CO¹³⁺ at a bond length of 1, lowest π state: finding a lower bound with a short, complete proof

An electron moves around two fixed nuclei on the z axis: A, of charge 8, at z = −0.5, and B, of charge 6, at z = 0.5. Its distances are a from A and b from B. E is the lowest level with angular momentum 1 about the z axis. In atomic units, without the constant Coulomb energy between A and B,
  H = −∇²/2 + V, with V = −8/a − 6/b.
A large variational calculation gives a computed E, which guides the searches but is not used in the proofs. The task is to prove a lower bound without a basis set, and to find an upper bound.

Use the prolate spheroidal coordinates λ = a + b and μ = a − b, and let p = λ² − μ², so that λ ≥ 1, −1 ≤ μ ≤ 1 and V = 4μ/p − 28λ/p. The lowest state is unique and has no nodes beyond those that its symmetry forces, so it is χ times a function of λ and μ, where χ = x + iy. As ∇²χ = 0, ∇²(χf) = χΔf, where Δf = ∇²f + 2∇χ·∇f/χ. Then
  |∇λ|² = 4(λ² − 1)/p, |∇μ|² = 4(1 − μ²)/p, ∇λ·∇μ = 0, Δλ = 16λ/p, Δμ = −16μ/p.

The local energy of φ = χ exp(−S) is
  W = Hφ/φ = V + ΔS/2 − |∇S|²/2.
For any state ψ of this form, integration by parts gives ⟨ψ|H − W|ψ⟩ = ∫|∇ψ − ψ∇φ/φ|²/2 ≥ 0, so E ≥ inf W (Barta's inequality). Here S must be finite inside the region. It may have cusps, but no kink across a surface, which would add a delta function to W. To be checked by hand, the proof must be short, so allow at most 15 terms in the numerator of W minus a constant, as one fraction in λ and μ. Limits are for ε → 0⁺. Proved bounds are rounded outwards, the window comes from the printed bounds, and its percentage is rounded up.

A beam search adds simple terms to S one at a time, within that limit, with constants sized from the variational calculation. At each step it keeps up to three forms of S, judged by their gap to the computed E and the length of the numerator, and in all it tries about 45. The steps below retrace the winning form, and show in hindsight that all but the last fall short of the final bound. Each new term is compared with others that are picked afterwards, from those that do clearly worse, or from the best few of those that are too long for the search.

Start with S = αλ + βμ, for which
  W = −2α²(λ² − 1)/p − 2β²(1 − μ²)/p + 4(2α − 7)λ/p + 4(1 − 2β)μ/p.
A search over simple configurations finds a few that bound inf W from above.
  At λ = 1 + ε, μ = 1 (at B), εW tends to C₁ = 4α − 4β − 12, which must not be negative.
  At λ = 1.5, μ = −1 (on the axis, 0.25 from A), W is W₁ = −2α² + 48α/5 + 32β/5 − 184/5.
So inf W ≤ W₁ + 8C₁/5 = −2α² + 16α − 56 = −24 − 2(α − 4)². Whatever the coefficients, that is at most −24.

Some candidates for a term γf, with all the coefficients optimized (computed):
  f | terms in the numerator | best γ | inf W
  ln(3 − μ²) | 13 | 1.6 | −14.7
  μ² | 7 | −0.68 | −14.5
  ln(1 + λ) | 8 | no gain (meaning under about 1% of what is left to gain)
  ln(0.5 + μ²) | 13 | −0.78 | −15.4
  1/(4 − μ) | 17 | −45 | −14.2
Another candidate within the limit, ln(4 − μ), does better at this step. But the winning form has f = μ², for which Δf = 8(1 − 5μ²)/p, so that S = αλ + βμ + γμ² and
  W = 4γ(1 − μ²)/p − 2α²(λ² − 1)/p + 4(2α − 7)λ/p + 4(1 − 2β)μ/p − 16γμ²/p − 2(1 − μ²)(β + 2γμ)²/p.
A search over simple configurations finds a few that bound inf W from above.
  At λ = 1.5, μ = −0.5 (0.50 from A), W is W₁ = −5α²/4 − 3β²/4 + 3βγ/2 − 3γ²/4 + 6α + 2β − γ/2 − 22.
  At λ = 1.5, μ = 1 (on the axis, 0.25 from B), W is W₂ = −2α² + 48α/5 − 32β/5 − 64γ/5 − 152/5.
So inf W ≤ 64W₁/69 + 5W₂/69 = −30α²/23 − 16β²/23 + 32βγ/23 − 16γ²/23 + 144α/23 + 32β/23 − 32γ/23 − 520/23 = −72/5 − 6(5α − 12)²/115 − 16(β − γ − 1)²/23. Whatever the coefficients, that is at most −14.4.

Some candidates for a term δf, with all the coefficients optimized (computed):
  f | terms in the numerator | best δ | inf W
  ln(1 + λ) | 12 | −0.68 | −14.37
  ln(0.5 + μ²) | 15 | −0.23 | −14.34
  λ² | 9 | no gain
  μ²/(0.5 + μ²) | 23 | −0.16 | −14.35
  μ⁴ | 10 | 0.11 | −14.45
  μ²/(1 + λ) | 22 | 0.21 | −14.51
  μ³ | 9 | −0.16 | −14.17
The winning form has f = μ³, for which Δf = 24(μ − 3μ³)/p, so that S = αλ + βμ + γμ² + δμ³ and
  W = 4γ(1 − μ²)/p − 2α²(λ² − 1)/p + 4(2α − 7)λ/p + 4(1 − 2β)μ/p + 12δμ(1 − μ²)/p − 16γμ²/p − 24δμ³/p − 2(1 − μ²)(β + 2γμ + 3δμ²)²/p.
A search over simple configurations finds a few that bound inf W from above.
  At λ = 1.5, μ = −0.5 (0.50 from A), W is W₁ = −5α²/4 − 3β²/4 + 3βγ/2 − 9βδ/8 − 3γ²/4 + 9γδ/8 − 27δ²/64 + 6α + 2β − γ/2 − 3δ/4 − 22.
  At λ = 1.5, μ = −1 (on the axis, 0.25 from A), W is W₂ = −2α² + 48α/5 + 32β/5 − 64γ/5 + 96δ/5 − 184/5.
  At λ = 1.5, μ = 0.5 (0.50 from B), W is W₃ = −5α²/4 − 3β²/4 − 3βγ/2 − 9βδ/8 − 3γ²/4 − 9γδ/8 − 27δ²/64 + 6α − 2β − γ/2 + 3δ/4 − 20.
So inf W ≤ 77W₁/100 + W₂/10 + 13W₃/100 = −53α²/40 − 27β²/40 + 24βγ/25 − 81βδ/80 − 27γ²/40 + 18γδ/25 − 243δ²/640 + 159α/25 + 48β/25 − 173γ/100 + 36δ/25 − 1161/50, which is concave. Whatever the coefficients, that is at most −14.12.

Some candidates for a term ηf, with all the coefficients optimized (computed):
  f | terms in the numerator | best η | inf W
  λ² | 11 | no gain
  μ⁴ | 11 | no gain
  μ²/λ | 19 | 0.060 | −14.162
  1/λ | 13 | 0.16 | −14.060
  ln(0.2 + μ²) | 17 | −0.012 | −14.154
The winning form has f = 1/λ, for which Δf = −8(1/λ³ + 1/λ)/p, so that S = αλ + βμ + γμ² + δμ³ + η/λ.
The optimum has α ≈ 2.43, β ≈ 0.798, γ ≈ −0.706, δ ≈ −0.161 and η ≈ 0.156. To leave room to round the coefficients, aim for E ≥ −14.07. No short proof of that is found, so settle for E ≥ −14.1. The best bound proved along the way is E ≥ −14.07, with S = 243λ/100 + 319μ/400 − 141μ²/200 − 4μ³/25 + 31/(200λ), but its proof is not short enough to check by hand.

Round the coefficients to fractions one at a time, optimizing the rest again. Repeat with larger denominators, and keep the shortest proof found. With S = 2.44λ + 0.805μ − 0.7μ² − 0.16μ³ + 0.16/λ,
  p(V + 14.1) = 14.1λ² − 28λ + 4μ − 14.1μ²
  pΔS/2 = −0.64/λ³ − 0.64/λ + 19.52λ − 2.8 − 8.36μ + 14μ² + 5.76μ³
  p|∇S|²/2 = 2(2.44 − 0.16/λ²)²(λ² − 1) + 2(1 − μ²)(0.805 − 1.4μ − 0.48μ²)²
The variables separate, as p(W + 14.1) = F + G with
  F = −0.64/λ³ − 0.64/λ − 8.48λ + 14.1λ² − 2(2.44 − 0.16/λ²)²(λ² − 1)
  G = −2.8 − 4.36μ − 0.1μ² + 5.76μ³ − 2(1 − μ²)(0.805 − 1.4μ − 0.48μ²)²
Numerically, F is lowest near λ = 1.67, at 4.330, and G near μ = −1.00, at −4.300. As p > 0, it is enough to prove F ≥ 4.32 and G ≥ −4.32.
Clearing the denominators of F,
  N = 1250λ⁴(F − 4.32) = 64 − 800λ − 2016λ² − 800λ³ + 11436λ⁴ − 10600λ⁵ + 2741λ⁶
Put λ = 1 + w, with w ≥ 0. Then
  N = 25 + 1958w − 685w² − 6236w³ − 449w⁴ + 5846w⁵ + 2741w⁶
Rounding each coefficient down gives N ≥ Q, where
  Q = 25 + 1950w − 685w² − 6240w³ − 449w⁴ + 5840w⁵ + 2740w⁶
    Its terms come closest to cancelling near w = 0.68, so try simple squares, including some that are small there, and choose among them by linear programming:
    = 1000w(1 − 2w²)² + 7w(11 + 20w³)(2 − 3w)² + 5w(14 + 5w)(3 − 7w²)² + 25 + 12w + 14w² + 7w³ + 41w⁴ + 90w⁵ + 255w⁶
Clearing the denominators of G,
  M = 20000(4.32 + G) = 4479 + 2960μ − 23567μ² − 28720μ³ + 38272μ⁴ + 53760μ⁵ + 9216μ⁶
Put μ = 1 − 2v, with 0 ≤ v ≤ 1. Then
  M = 56400 − 693700v + 3182980v² − 6770304v³ + 7124992v⁴ − 3489792v⁵ + 589824v⁶
    = 180(1 − v)(15 − 83v + 84v²)² + 3960(1 − v)²(2 − 11v + 12v²)² + 3060v²(1 − v) + 8v²(1 − v)²(575 + 572v + 2398v²) + 20(1 − v²)(3 + 46v) + 400v⁶
In the final forms, every term is a product of squares and of factors that are nonnegative in the allowed ranges, so W ≥ −14.1 everywhere, and E ≥ −14.1.

For an upper bound, try ψ = χP exp(−S), with S = αλ and P a polynomial. With the parameters optimized (computed), a constant polynomial gives −13.310. Add up to three more terms, one at a time, for as long as each closes at least 5% of the gap to the computed E and leaves the working short.
For the first of them, 10 candidates are tried. The best, and a few of those that do clearly worse, would give:
  μ: −13.592
  μ³: −13.445
  λμ²: −13.532
Keep μ.
The other nine are tried for the next term, and are listed in the same way:
  μ³: −13.607
  λ²: −13.592
  μ²: −13.925
Keep μ².
The other eight are tried for the next term, and are listed in the same way:
  μ³: −13.959
  λ²μ²: −13.925
  λ: −13.925
  λ³: −13.925
Keep μ³.

Take S = 19λ/8 and P = 7 − 6μ + 9μ² − 4μ³. By the variational principle E ≤ ⟨WP² + |∇P|²/2⟩/⟨P²⟩, where ⟨X⟩ is the mean of X with weight |χ|² exp(−2S). Here
  W = V + ΔS/2 − |∇S|²/2 = (361 − 288λ + 128μ − 361λ²)/(32p)
  P² = 49 − 84μ + 162μ² − 164μ³ + 129μ⁴ − 72μ⁵ + 16μ⁶
  |∇P|²/2 = 72(1 − 6μ + 12μ² − 6μ³ − 9μ⁴ + 12μ⁵ − 4μ⁶)/p
The volume element times |χ|² is proportional to (1 − μ²)(λ² − 1)(λ² − μ²), with μ from −1 to 1 and λ from 1 to ∞. Every integrand is then a polynomial times exp(−kλ), and the integrals Aₙ of λⁿ exp(−kλ) obey Aₙ = A₀ + nAₙ₋₁/k.
With the exact means, ⟨P²⟩ ≈ 87.4634 and ⟨WP² + |∇P|²/2⟩ ≈ −1220.92, which proves E ≤ −13.959.

Together, −14.1 ≤ E ≤ −13.959, a window of 0.141. The continuum for this symmetry starts at 0, so the state is bound, and the window is at most 1.1% of its binding energy.